A one-dimensional mixture of two Bose gases and two Fermi gases with contact repulsion

Spinless particles fill an infinite line, with ħ = 1, total density 1 and pair potentials λc δ(x − x′). We bound the ground-state energy per particle, E, at λ = 0.05, 0.1, 0.5 and 10.

Species | Density | Mass | c with A | c with B | c with C | c with D
A (boson) | 0.1 | 1 | 3 | 3 | 3 | 5
B (boson) | 0.2 | 1 | 3 | 3 | 5 | 1
C (fermion) | 0.6 | 1 | 3 | 5 | – | 1
D (fermion) | 0.1 | 1 | 5 | 1 | 1 | –

Bounds on E and e(γ) are rounded outwards (lower ones down, upper ones up). Gaps come from the printed numbers.

A Lieb–Liniger gas of density n, inverse mass μ and coupling g has the energy density μn³e(γ)/2, with γ = g/(μn). Here e rises from γ at weak coupling to π²/3, and is enclosed from its integral equation, at the unrounded γ. The lowest state of any symmetry is bosonic, so this is a lower bound for any set of species that share μ and g. Split H into such pieces, where the μ's of those that hold a species add to at most its 1/mass, and the g's of those that hold a pair to at most its λc. The pieces' energies add to a lower bound. Like fermions never meet, so their coupling counts as ∞.

λ | Piece | n | μ | g | γ | e(γ) ≥ | Energy
0.05 | ABCD | 1 | 0.013 | 0.05 | 3.85 | 1.5522 | 0.01009
0.05 | ABC | 0.9 | 0.021 | 0.1 | 5.29 | 1.8155 | 0.01390
0.05 | C | 0.6 | 0.966 | ∞ | ∞ | 3.2898 | 0.34322
0.05 | D | 0.1 | 0.987 | ∞ | ∞ | 3.2898 | 0.00162
So E ≥ 0.3688. Unused coupling: AD 0.2, BC 0.1.
0.1 | ABCD | 1 | 0.027 | 0.1 | 3.70 | 1.521 | 0.0205
0.1 | ABC | 0.9 | 0.042 | 0.2 | 5.29 | 1.815 | 0.0278
0.1 | C | 0.6 | 0.931 | ∞ | ∞ | 3.289 | 0.3307
0.1 | D | 0.1 | 0.973 | ∞ | ∞ | 3.289 | 0.0016
So E ≥ 0.380. Unused coupling: AD 0.4, BC 0.2.
0.5 | ABCD | 1 | 0.13 | 0.5 | 3.85 | 1.552 | 0.1009
0.5 | ABC | 0.9 | 0.21 | 1 | 5.29 | 1.815 | 0.1389
0.5 | C | 0.6 | 0.66 | ∞ | ∞ | 3.289 | 0.2344
0.5 | D | 0.1 | 0.87 | ∞ | ∞ | 3.289 | 0.0014
So E ≥ 0.475. Unused coupling: AD 2, BC 1.
10 | ABCD | 1 | 0.59 | 10 | 16.9 | 2.639 | 0.7785
10 | ABC | 0.9 | 0.408 | 20 | 54.5 | 3.061 | 0.4552
10 | C | 0.6 | 0.002 | ∞ | ∞ | 3.289 | 0.0007
10 | D | 0.1 | 0.41 | ∞ | ∞ | 3.289 | 0.0007
So E ≥ 1.235. Unused coupling: AD 40, BC 20.

From above, a group of species shares one Lieb–Liniger wavefunction, with μ averaged over its particles and g over its pairs. Groups that overlap are independent, and add the mean field λc n n′ for each two of their species. Separate domains divide the line; n is then the density inside one, and its energy is weighted by its share.

λ | Group | Domain (share) | n | μ | g | γ | e(γ) ≤ | Energy
0.05 | AB | 1 (1) | 0.3 | 1 | 0.15 | 0.500 | 0.36600 | 0.00494
0.05 | C | 1 (1) | 0.6 | 1 | ∞ | ∞ | 3.2899 | 0.35531
0.05 | D | 1 (1) | 0.1 | 1 | ∞ | ∞ | 3.2899 | 0.00164
Mean field adds 0.04550, so E ≤ 0.4074.
0.1 | AB | 1 (1) | 0.3 | 1 | 0.3 | 1.00 | 0.6393 | 0.0086
0.1 | C | 1 (1) | 0.6 | 1 | ∞ | ∞ | 3.290 | 0.3553
0.1 | D | 1 (1) | 0.1 | 1 | ∞ | ∞ | 3.290 | 0.0016
Mean field adds 0.0910, so E ≤ 0.457.
0.5 | AD | 1 (0.87) | 20/87 | 1 | ∞ | ∞ | 3.290 | 0.0174
0.5 | C | 1 (0.87) | 20/29 | 1 | ∞ | ∞ | 3.290 | 0.4694
0.5 | B | 2 (0.13) | 20/13 | 1 | 1.5 | 0.975 | 0.6269 | 0.1484
Mean field adds 0.1379, so E ≤ 0.774.
10 | AB | 1 (0.29) | 30/29 | 1 | 30 | 29.0 | 2.882 | 0.4626
10 | CD | 2 (0.71) | 70/71 | 1 | ∞ | ∞ | 3.290 | 1.1193
So E ≤ 1.582.

Method | λ = 0.05 | λ = 0.1 | λ = 0.5 | λ = 10
E ≥, pieces of one species (0.1 s per λ) | 0.3594 | 0.361 | 0.366 | 0.371
E ≥, pieces of up to two species (0.09 s) | 0.3631 | 0.369 | 0.418 | 0.772
E ≥, pieces of up to three species (0.2 s) | 0.3673 | 0.377 | 0.460 | 1.072
E ≥, pieces of up to four species (0.2 s) | 0.3688 | 0.380 | 0.475 | 1.235
E ≤, all independent | 0.4080 | 0.459 | 0.852 | 10.072
E ≤, one group | 1.6450 | 1.645 | 1.645 | 1.645
E ≤, all apart | 0.7426 | 0.814 | 1.083 | 1.583
E ≤, best grouping | 0.4074 | 0.457 | 0.774 | 1.582
best gap/upper bound | 9.5% | 17% | 39% | 22%